Sums of squares for the gap of a qubit chain with a matrix-product ground state

On an infinite chain with the states |0⟩, |1⟩, Ω has amplitudes ⋯A(s₁)A(s₂)⋯, where
A(0) = [[0,1], [2,1]]
A(1) = [[1,0], [2,2]]
In H = Σhᵢ, each h projects 3 adjacent sites on the kernel of their density matrix in Ω. Bound the bulk gap Δ.

All bounds are rounded outwards (lower ones down, upper ones up). The percentage width comes from the printed bounds, as does the percentage after “at least”, which is rounded down.

The entries of A(s₁)A(s₂)A(s₃) give the 3-site states that occur in Ω:
(1,1): 2|000⟩ + 4|001⟩ + 4|010⟩ + 6|011⟩ + 2|100⟩ + 2|101⟩ + |111⟩
(1,2): 3|000⟩ + 2|001⟩ + 4|010⟩ + 4|011⟩ + |100⟩ + 2|101⟩ + |110⟩
(2,1): 6|000⟩ + 8|001⟩ + 4|010⟩ + 8|011⟩ + 8|100⟩ + 12|101⟩ + 8|110⟩ + 14|111⟩
(2,2): 5|000⟩ + 6|001⟩ + 6|010⟩ + 4|011⟩ + 8|100⟩ + 8|101⟩ + 10|110⟩ + 8|111⟩
They span 4 of 8 dimensions. Products of length 2 span all 2×2 matrices and 3 sites have exactly 4 zero-energy states. So on any longer stretch those differ only by their end indices, and Ω is the infinite chain's only one. The range of h is the orthogonal complement, spanned by these vectors:
2|001⟩ + |010⟩ − 2|011⟩ − |100⟩ + |101⟩ − |110⟩
|001⟩ − |010⟩ + |011⟩ − 2|100⟩ − |101⟩ + 2|110⟩
4|000⟩ + 2|001⟩ − 4|010⟩ + 2|100⟩ − |101⟩ − 2|111⟩
2|000⟩ + 3|010⟩ − 2|011⟩ − 4|101⟩ − 2|110⟩ + 4|111⟩

The transfer map E(X) = ΣA(s)XA(s)ᵀ is [[1,0,0,1], [2,2,2,1], [2,2,2,1], [8,6,6,5]] on X₁₁,X₁₂,X₂₁,X₂₂. From x²(x − 1)(x − 9) = 0 its top eigenvalue is λ = 9, with left eigenvector L = [[8,6], [6,5]] and right R = [[1,2], [2,8]]. The next in modulus is 1, so the correlation length is 0.455.

One site has density matrix [[77,80], [80,85]]/162. A single mode Σₓe^(ikx)(Oₓ − ⟨O⟩)Ω is orthogonal to Ω, so Δ is at most its energy f/S, where f and S are the Fourier sums over all x of ⟨O₀†HOₓ⟩ and of the connected Cₓ = ⟨O₀†Oₓ⟩. Cₓ and S come from unrounded values. Leaving out each O that repeats a bound:
O | ⟨O⟩ | C₀, C₁, C₂ | f | k | S | Δ ≤
|0⟩⟨0| | 77/162 | 0.249, −0.0222, 49/26244 | 0.339 − 0.0168 cos k + 0.0117 cos 2k | π | 0.297 | 1.24
|0⟩⟨1| | 40/81 | 0.281, 164/6561, 4/6561 | 0.432 + 0.136 cos k + 0.00234 cos 2k | π | 0.232 | 1.29
|1⟩⟨0| | 40/81 | 0.231, 164/6561, 4/6561 | 0.289 + 0.0589 cos k − 0.00144 cos 2k | 0 | 0.283 | 1.23
Optimizing a plane wave of one tensor B that replaces the A's on 1, 2, 3, 4, 5, 6 sites (4, 8, 16, 32, 64, 128 parameters, 0.1 s) gives Δ ≤ 0.77425, 0.774008, 0.773993, 0.773992, 0.773992, 0.773992 at k = 0.

A short certificate, checked exactly, is M = 0.5{h₁,h₂} + 0.5{h₂,h₃} + {h₁,h₃} + 0.15h₁ + 0.3h₂ + 0.13h₃ ≥ 0, with h² = h. The anticommutators have total weight 1 at each distance up to 2, as in H², and farther terms commute and have products ≥ 0. So the translates of M add up to at most H² − 0.42H, and Δ ≥ 0.42.

Lower bounds. Let εₘ be the least nonzero level of m consecutive terms with open ends. Terms more than 2 apart commute, so their products are ≥ 0, and ‖h‖ ≤ 1. Squaring the block and adding its translates, as Knabe did, then gives Δ ≥ (mεₘ − 2²)/(m − 2). Gosset and Mozgunov's weights j(m + 1 − j) on the terms give (16/13)(ε₇ − 31/48) at m = 7. More flexibly, a semidefinite program makes Σᵢⱼhᵢhⱼ/(m − |i − j|) − γΣhᵢ/m + Y⊗1 − 1⊗Y ≥ 0 on the block, where Y acts on the excited states of m − 1 terms, within each class of strings that they connect. Over all translates Y cancels and only distant products are missing, so H² ≥ γH and Δ ≥ γ.
m | largest matrix | εₘ ≥ | Knabe | Gosset–Mozgunov | unknowns in Y | γ | seconds
3 | 32 | 0.5701 | none | none | 78 | 0.750 | 0.03
4 | 64 | 0.6364 | none | none | 406 | 0.77311 | 0.1
5 | 128 | 0.6789 | none | none | 1830 | 0.773969 | 2
6 | 256 | 0.6981 | 0.0471 | none | – | not run | 0.03
7 | 512 | 0.7063 | 0.188 | 0.0744 | – | not run | 0.2

What mattered at m = 5. Each version of that inequality is limited by a worst block state (uncertified), whose products at distance 0, 1, … add up to about the best γ, in units of its energy. With Y = 0 it has 13, 25, 24, 25, 13% of its energy on successive terms, whereas Y forces equal shares.
version | products by distance | γ
Y = 0 | 1.000, −0.413, 0.019, 0.001, 0.0001 | 0.606
no products beyond distance 2 | 1.000, −0.261, 0.024 | 0.762
full | 1.000, −0.233, 0.007, 0.001, ≈0 | 0.773969

So 0.773969 ≤ Δ ≤ 0.773992, a width of 0.0030% of the upper bound. The level ε₇ ≤ 0.7064, with 12, 22, 12, 8, 12, 22, 12% of its energy on successive terms, lies at least 8.7% below Δ: the ends put it inside the bulk gap. A ring of 14 sites has gap 0.773991 (uncertified).